From DQ towards DQG, one inequality at a time: NS₂⁺ with N–S1 at 1.8 Å, (10e, 8o)

The model geometry is linear, with these bond lengths in Å: each N–S 1.50. From there N–S1 is set to 1.8 Å, the pieces moving rigidly. H is the Coulomb Hamiltonian of 10 electrons in the 8 natural orbitals of a ¹A₁ CASSCF/cc-pVDZ solution, with 14 inner orbitals (10 a₁, 2 b₁, 2 b₂) kept full. This finite model is defined by its integrals in double precision, and its lower bounds say nothing about the continuum.

Orbitals (C2v labels; main atomic weights):
1 (a₁): σ(N–S1); N 2p 38%, S1 3p 32%
2 (b₁), 3 (b₂): π(N–S); N 2p 58%, S2 3p 33%
4 (b₁), 5 (b₂): nonbonding π; S1 3p 68%, S2 3p 31%
6 (b₁), 7 (b₂): π*(N–S); N 2p 41%, S2 3p 35%
8 (a₁): σ*(N–S1); S1 3p 63%, N 2p 16%

The determinant Φ with occupations |22222000⟩ lies at −849.0590 hartree. E is H's lowest singlet eigenvalue, in millihartree (mEh) from there, and −E will be called the correlation energy. Starting from the DQ lower bound, how much does each short violated inequality of type G buy?

Energy bounds are rounded outwards (lower ones down, upper ones up). The gaps and percentages that follow come from the printed numbers.

⟨H⟩ is linear in the one- and two-electron density matrices (the moments), so its minimum under conditions that every state obeys is a lower bound, here certified in interval arithmetic. The minimizing moments are called the optimum. With annihilators a, occupations n = a†a and their total N, ⟨B†B⟩ ≥ 0 for any linear combination B of monomials aa (D), a†a† (Q) or a†a (G). The moments are spin-invariant, and obey the sum rules ⟨X(N − 10)⟩ = ⟨XS_z⟩ = 0 for X = 1 or a†a.

Full CI (326 ¹A₁ functions) gives a state Ψ with the leading weights |22222000⟩ 0.806, |22211110⟩ 0.046, |22202200⟩ 0.023, |22220020⟩ 0.023, |21122110⟩ 0.017, |20222200⟩ 0.012 and occupations 1.955, 1.937, 1.937, 1.873, 1.873, 0.190, 0.190, 0.045. Ψ proves E ≤ −182.10 and is numerically exact, so a lower bound's gap to that is its own slack. DQ gives E ≥ −939.9, a gap of 416% of the correlation energy, and DQG gives E ≥ −202.00 (11%, in 0.1 s). Each step below finds a few monomials that expose a violation in the last optimum, imposes the condition on all their combinations (a small block of its matrix), and minimizes again. Progress is given as a share of the way from DQ to DQG. Moments are uncertified, and those of the DQ optimum include the occupations 1.793, 1.580, 1.580, 1.349, 1.349, 0.819, 0.819, 0.711.

Step 1. The optimum violates G on orbitals 2 [π(N–S)], 5 [nonbonding π] and 6 [π*(N–S)]. Take B₁ = a†₅↑a₂↓ and B₂ = a†₅↑a₆↓.
rounded mean of | Ψ | DQ
B₁†B₁ = n₂↓(1−n₅↑) = n₂↓ − n₂↓n₅↑ | 0.060 | 0.124
B₂†B₂ = (1−n₅↑)n₆↓ = n₆↓ − n₅↑n₆↓ | 0.024 | −0.027
B₁†B₂ = (1 − n₅↑)a†₂↓a₆↓ | 0.008 | 0.260
The last column's −0.027 for B₂ is already impossible, and the cross term makes it worse. For B = B₁ − B₂, ⟨B†B⟩ = 0.124 − 0.027 − 2×0.260 = −0.423, against 0.068 in Ψ. Then E ≥ −937.7, up by 2.2, and 0.3% of the way.

Step 2. The optimum violates G on orbitals 2 [π(N–S)], 6 [π*(N–S)] and 8 [σ*(N–S1)]. Take B₁ = a†₂↑a₈↓ and B₂ = a†₆↑a₈↓.
rounded mean of | Ψ | after step 1
B₁†B₁ = (1−n₂↑)n₈↓ = n₈↓ − n₂↑n₈↓ | 0.004 | 0.096
B₂†B₂ = (1−n₆↑)n₈↓ = n₈↓ − n₆↑n₈↓ | 0.015 | 0.068
B₁†B₂ = −n₈↓a†₆↑a₂↑ | 0.000 | −0.223
In the last column the cross term's size exceeds the Cauchy–Schwarz limit √(0.096×0.068) = 0.081. For B = B₁ + B₂, ⟨B†B⟩ = 0.096 + 0.068 − 2×0.223 = −0.282, against 0.019 in Ψ. Then E ≥ −932.8, up by 4.9, and 1.0% of the way.

Step 3. The optimum violates G on orbitals 5 [nonbonding π], 7 [π*(N–S)] and 8 [σ*(N–S1)]. Take B₁ = a†₅↑a₈↓ and B₂ = a†₇↑a₈↓.
rounded mean of | Ψ | after step 2
B₁†B₁ = (1−n₅↑)n₈↓ = n₈↓ − n₅↑n₈↓ | 0.004 | 0.081
B₂†B₂ = (1−n₇↑)n₈↓ = n₈↓ − n₇↑n₈↓ | 0.015 | 0.021
B₁†B₂ = −n₈↓a†₇↑a₅↑ | 0.001 | −0.255
In the last column the cross term's size exceeds the Cauchy–Schwarz limit √(0.081×0.021) = 0.041. For B = B₁ + B₂, ⟨B†B⟩ = 0.081 + 0.021 − 2×0.255 = −0.408, against 0.021 in Ψ. Then E ≥ −923.6, up by 9.2, and 2.2% of the way.

Step 4. The optimum violates G on orbitals 3 [π(N–S)], 7 [π*(N–S)] and 8 [σ*(N–S1)]. Take B₁ = a†₇↑a₈↓ and B₂ = a†₃↑a₈↓.
rounded mean of | Ψ | after step 3
B₁†B₁ = (1−n₇↑)n₈↓ = n₈↓ − n₇↑n₈↓ | 0.015 | 0.119
B₂†B₂ = (1−n₃↑)n₈↓ = n₈↓ − n₃↑n₈↓ | 0.004 | −0.004
B₁†B₂ = −n₈↓a†₃↑a₇↑ | 0.000 | 0.196
The last column's −0.004 for B₂ is already impossible, and the cross term makes it worse. For B = B₁ − B₂, ⟨B†B⟩ = 0.119 − 0.004 − 2×0.196 = −0.277, against 0.019 in Ψ. Then E ≥ −917.6, up by 6.0, and 3.0% of the way.

Step 5. The optimum violates G on orbitals 4 [nonbonding π], 6 [π*(N–S)] and 8 [σ*(N–S1)]. Take B₁ = a†₆↑a₈↓ and B₂ = a†₄↑a₈↓.
rounded mean of | Ψ | after step 4
B₁†B₁ = (1−n₆↑)n₈↓ = n₈↓ − n₆↑n₈↓ | 0.015 | 0.090
B₂†B₂ = (1−n₄↑)n₈↓ = n₈↓ − n₄↑n₈↓ | 0.004 | −0.028
B₁†B₂ = −n₈↓a†₄↑a₆↑ | 0.001 | −0.200
The last column's −0.028 for B₂ is already impossible, and the cross term makes it worse. For B = B₁ + B₂, ⟨B†B⟩ = 0.090 − 0.028 − 2×0.200 = −0.338, against 0.021 in Ψ. Then E ≥ −909.9, up by 7.7, and 4.1% of the way.

Step 6. The optimum violates G on orbitals 4 [nonbonding π] and 6, 7 [π*(N–S)]. Take B₁ = a†₄↑a₇↑ and B₂ = a†₆↑a₇↑.
rounded mean of | Ψ | after step 5
B₁†B₁ = (1−n₄↑)n₇↑ = n₇↑ − n₄↑n₇↑ | 0.019 | 0.153
B₂†B₂ = (1−n₆↑)n₇↑ = n₇↑ − n₆↑n₇↑ | 0.069 | 0.012
B₁†B₂ = −n₇↑a†₆↑a₄↑ | 0.009 | 0.178
In the last column the cross term's size exceeds the Cauchy–Schwarz limit √(0.153×0.012) = 0.043. For B = B₁ − B₂, ⟨B†B⟩ = 0.153 + 0.012 − 2×0.178 = −0.191, against 0.070 in Ψ. Then E ≥ −908.0, up by 1.9, and 4.3% of the way.

Step 7. The optimum violates G on orbitals 2 [π(N–S)], 4 [nonbonding π] and 8 [σ*(N–S1)]. Take B₁ = a†₄↑a₈↓ and B₂ = a†₂↑a₈↓.
rounded mean of | Ψ | after step 6
B₁†B₁ = (1−n₄↑)n₈↓ = n₈↓ − n₄↑n₈↓ | 0.004 | 0.102
B₂†B₂ = (1−n₂↑)n₈↓ = n₈↓ − n₂↑n₈↓ | 0.004 | 0.078
B₁†B₂ = −n₈↓a†₂↑a₄↑ | −0.002 | −0.185
In the last column the cross term's size exceeds the Cauchy–Schwarz limit √(0.102×0.078) = 0.089. For B = B₁ + B₂, ⟨B†B⟩ = 0.102 + 0.078 − 2×0.185 = −0.190, against 0.004 in Ψ. Then E ≥ −905.2, up by 2.8, and 4.7% of the way.

Step 8. The optimum violates G on orbitals 3 [π(N–S)], 5 [nonbonding π] and 8 [σ*(N–S1)]. Take B₁ = a†₅↑a₈↓ and B₂ = a†₃↑a₈↓.
rounded mean of | Ψ | after step 7
B₁†B₁ = (1−n₅↑)n₈↓ = n₈↓ − n₅↑n₈↓ | 0.004 | 0.087
B₂†B₂ = (1−n₃↑)n₈↓ = n₈↓ − n₃↑n₈↓ | 0.004 | 0.065
B₁†B₂ = −n₈↓a†₃↑a₅↑ | 0.002 | 0.194
In the last column the cross term's size exceeds the Cauchy–Schwarz limit √(0.087×0.065) = 0.075. For B = B₁ − B₂, ⟨B†B⟩ = 0.087 + 0.065 − 2×0.194 = −0.236, against 0.004 in Ψ. Then E ≥ −899.8, up by 5.4, and 5.4% of the way.

Step 9. The optimum violates G on orbitals 3 [π(N–S)], 5 [nonbonding π], 7 [π*(N–S)] and 8 [σ*(N–S1)]. Take B₁ = a†₅↑a₈↑, B₂ = a†₃↑a₈↑ and B₃ = a†₇↑a₈↑.
rounded mean of | Ψ | after step 8
B₁†B₁ = (1−n₅↑)n₈↑ = n₈↑ − n₅↑n₈↑ | 0.003 | 0.141
B₂†B₂ = (1−n₃↑)n₈↑ = n₈↑ − n₃↑n₈↑ | 0.003 | 0.105
B₃†B₃ = (1−n₇↑)n₈↑ = n₈↑ − n₇↑n₈↑ | 0.018 | 0.049
B₁†B₂ = −n₈↑a†₃↑a₅↑ | 0.002 | 0.126
B₁†B₃ = −n₈↑a†₇↑a₅↑ | 0.001 | −0.092
B₂†B₃ = −n₈↑a†₇↑a₃↑ | 0.000 | 0.078
For B = B₁ − B₂ + B₃, the last column gives ⟨B†B⟩ = 0.141 + 0.105 + 0.049 − 2×0.126 − 2×0.092 − 2×0.078 = −0.297, against 0.022 in Ψ. Then E ≥ −889.6, up by 10.2, and 6.8% of the way.

Step 10. The optimum violates G on orbitals 1 [σ(N–S1)], 4 [nonbonding π], 6 [π*(N–S)] and 8 [σ*(N–S1)]. Take B₁ = a†₈↓a₁↓, B₂ = a†₄↓a₆↓ and B₃ = a†₁↑a₈↑.
rounded mean of | Ψ | after step 9
B₁†B₁ = n₁↓(1−n₈↓) = n₁↓ − n₁↓n₈↓ | 0.975 | 0.758
B₂†B₂ = (1−n₄↓)n₆↓ = n₆↓ − n₄↓n₆↓ | 0.062 | 0.194
B₃†B₃ = (1−n₁↑)n₈↑ = n₈↑ − n₁↑n₈↑ | 0.020 | 0.189
B₁†B₂ = a†₁↓a₈↓a†₄↓a₆↓ = −a†₁↓a†₄↓a₈↓a₆↓ | 0.028 | 0.260
B₁†B₃ = a†₁↓a₈↓a†₁↑a₈↑ = a†₁↑a†₁↓a₈↓a₈↑ | −0.088 | −0.394
B₂†B₃ = a†₆↓a₄↓a†₁↑a₈↑ = −a†₁↑a†₆↓a₈↑a₄↓ | −0.013 | 0.017
For B = B₁ − B₂ + B₃, the last column gives ⟨B†B⟩ = 0.758 + 0.194 + 0.189 − 2×0.260 − 2×0.394 − 2×0.017 = −0.201, against 0.851 in Ψ. Then E ≥ −885.2, up by 4.4, and 7.4% of the way.

Some later steps, taken in the same way:
step | type | the block's lowest eigenvalue | E ≥ | of the way | gap over −E
15 | G | −0.074 | −853.2 | 12% | 369%
20 | G | −0.048 | −845.5 | 13% | 364%
30 | G | −0.028 | −841.0 | 13% | 362%
40 | G | −0.0064 | −839.6 | 14% | 361%

At step 10, withdrawing the block of step 1, 2, 3, 4, 5, 6, 7, 8, 9 or 10 would cost under 0.1, 2.8, 5.8, 1.1, 4.5, 2.1, 10.1, 1.5, 10.2 or 4.4 mEh. After step 40, the whole matrix still has an eigenvalue of −1.5 in G.